Coupled CH₃ and CD₃ tops in methyl lactate

In methyl lactate (SMILES COC(=O)C(C)O), with the dihedrals O(terminal)–C–C–O near 0°, C(also bonded to O and O)–C–O–H near 5° and O–C–O–C near 0°, top 1 is a CH₃ on C and top 2 a CD₃ on O. Let φᵢ be top i's angle from the potential's minimum, right-handed about the bond that points out to it. With pᵢ = −i∂/∂φᵢ, yᵢ = 1 − cos 3φᵢ and sᵢ = sin 3φᵢ, the model on the torus is, in cm⁻¹,

H = 5.29p₁² + 2.75p₂² − 0.09p₁p₂ + 639y₁ + 206y₂ − y₁y₂ − s₁s₂.

The potential was fitted to MP2/def2-TZVP energies of relaxed structures (rms error 10 cm⁻¹), and the kinetic terms come from the moments of inertia; the rounded numbers define H. Each pᵢ is conserved modulo 3. Let E(σ₁,σ₂) be the lowest level with pᵢ ≡ σᵢ, and bound E(0,0), E(1,0), E(0,1), E(1,1) and E(1,−1) well enough to order them. All claims are about this model, not about experiment.

Bounds, including derived ones and the separated tops' levels, are rounded outwards (lower ones down, upper ones up), unless marked ≈. The percentage comes from the printed numbers.

First separate the tops, using −0.09p₁p₂ ≥ −0.045(p₁² + p₂²), −y₁y₂ ≥ −0.5(y₁² + y₂²) and −s₁s₂ ≥ −0.5(s₁² + s₂²), with y² = 2y − s². Then H ≥ h₁ + h₂, with h₁ = 5.245p₁² + 638y₁ and h₂ = 2.705p₂² + 205y₂. Plane waves with a bounded tail give their two lowest levels from below: h₁ has 119.685 and 352.654 for σ = 0, and 119.685 and 352.654 for σ = ±1; h₂ has 48.38 and 141.755 for σ = 0, and 48.38 and 141.752 for σ = ±1. The sum of the two tops' lowest levels bounds a sector's lowest level. The smaller sum with one top excited, β, bounds its next level.

sector | separable bound | β
(0,0) | 168.065 | 261.44
(1,0) | 168.065 | 261.44
(0,1) | 168.065 | 261.437
(1,1) | 168.065 | 261.437
(1,−1) | 168.065 | 261.437

Against the upper bound E(0,0) ≤ 169.158613 found below, this is 1.09 too low (0.64% of E(0,0), in 400 ms), whereas the product state closest to the last Ritz vector below gives E(0,0) ≤ 169.1601, 0.0015 higher. Switching on one coupling at a time (uncertified), −0.09p₁p₂ moves the level by −0.0023 and leaves a slack of 0.89; −y₁y₂ moves the level by −0.012 and leaves a slack of 0.024; −s₁s₂ moves the level by −0.00010 and leaves a slack of 0.19.

In waves with pᵢ = σᵢ + 3kᵢ, the diagonal is the kinetic energy plus 844, and the elements for a step in (p₁, p₂) are −319 for ±(3, 0), −102.5 for ±(0, 3) and −0.5 for ±(3, −3). Keep |kᵢ| ≤ M. The Ritz vector's mean and variance, evaluated exactly, go into Temple's inequality with β. In the table it first beats the separable bound at M = 5, where it is 169.16085 − 4.7206/(261.44 − 169.16085) ≈ 169.1097 for E(0,0). Differences between sectors are taken before the levels' bounds are rounded.

M | E(0,0) | E(1,0) − E(0,0) | E(0,1) − E(0,0) | E(1,1) − E(1,−1) | time
1 | no bound | no bound | no bound | no bound | 10 ms
2 | [32, 187] | [−166, 157] | [−157, 155] | [−171, 171] | 20 ms
3 | [152, 171] | [−22, 19] | [−19, 19] | [−23, 23] | 30 ms
4 | [167.9, 169.3] | [−1.9, 1.4] | [−1.4, 1.4] | [−2.0, 2.0] | 50 ms
5 | [169.109, 169.161] | [−0.09, 0.06] | [−0.06, 0.06] | [−0.09, 0.09] | 80 ms
6 | [169.1575, 169.1587] | [−0.0022, 0.0012] | [−0.0011, 0.0012] | [−0.0023, 0.0023] | 100 ms
7 | [169.158598, 169.158613] | [−3.1×10⁻⁵, 1.8×10⁻⁵] | [6.1×10⁻⁵, 9.0×10⁻⁵] | [−3.4×10⁻⁵, 3.4×10⁻⁵] | 200 ms
8 | [169.158612, 169.158613] | [2.26×10⁻⁶, 2.70×10⁻⁶] | [7.542×10⁻⁵, 7.567×10⁻⁵] | [−3.2×10⁻⁷, 3.2×10⁻⁷] | 200 ms
9 | [169.158612, 169.158613] | [2.5701×10⁻⁶, 2.5727×10⁻⁶] | [7.5543×10⁻⁵, 7.5545×10⁻⁵] | [−2.0×10⁻⁹, 2.0×10⁻⁹] | 300 ms
10 | [169.158612, 169.158613] | [2.5720×10⁻⁶, 2.5721×10⁻⁶] | [7.5543×10⁻⁵, 7.5544×10⁻⁵] | [−9×10⁻¹², 8×10⁻¹²] | 300 ms
11 | [169.158612, 169.158613] | [2.5720×10⁻⁶, 2.5721×10⁻⁶] | [7.5543×10⁻⁵, 7.5544×10⁻⁵] | [−9.15×10⁻¹³, −8.68×10⁻¹³] | 400 ms
12 | [169.158612, 169.158613] | [2.5720×10⁻⁶, 2.5721×10⁻⁶] | [7.5543×10⁻⁵, 7.5544×10⁻⁵] | [−8.9142×10⁻¹³, −8.9131×10⁻¹³] | 600 ms

The sign of E(1,0) − E(0,0) is fixed at M = 8, the sign of E(0,1) − E(0,0) is fixed at M = 7 and the sign of E(1,1) − E(1,−1) is fixed at M = 11. The last row's bounds also put E(0,1) − E(1,0) in [7.2971×10⁻⁵, 7.2972×10⁻⁵] and E(1,1) − E(0,1) in [2.5720×10⁻⁶, 2.5721×10⁻⁶], so the order in methyl lactate is E(0,0) < E(1,0) < E(0,1) < E(1,1) < E(1,−1). The splitting E(1,0) − E(0,0) is 77.106 to 77.110 kHz. For independent tops the splittings would add; here the mean of E(1,±1) departs from that by an amount in [−1.84×10⁻¹³, −1.83×10⁻¹³]. Alone, and uncertified, −0.09p₁p₂ would make E(1,1) − E(1,−1) equal to −8.8×10⁻¹³, and −s₁s₂ to 1.2×10⁻¹⁹.

Gaps and ratios use the printed bounds unless stated. Intermediate decimals and uncertified values are each rounded from full precision. The conclusions use the row M = 12.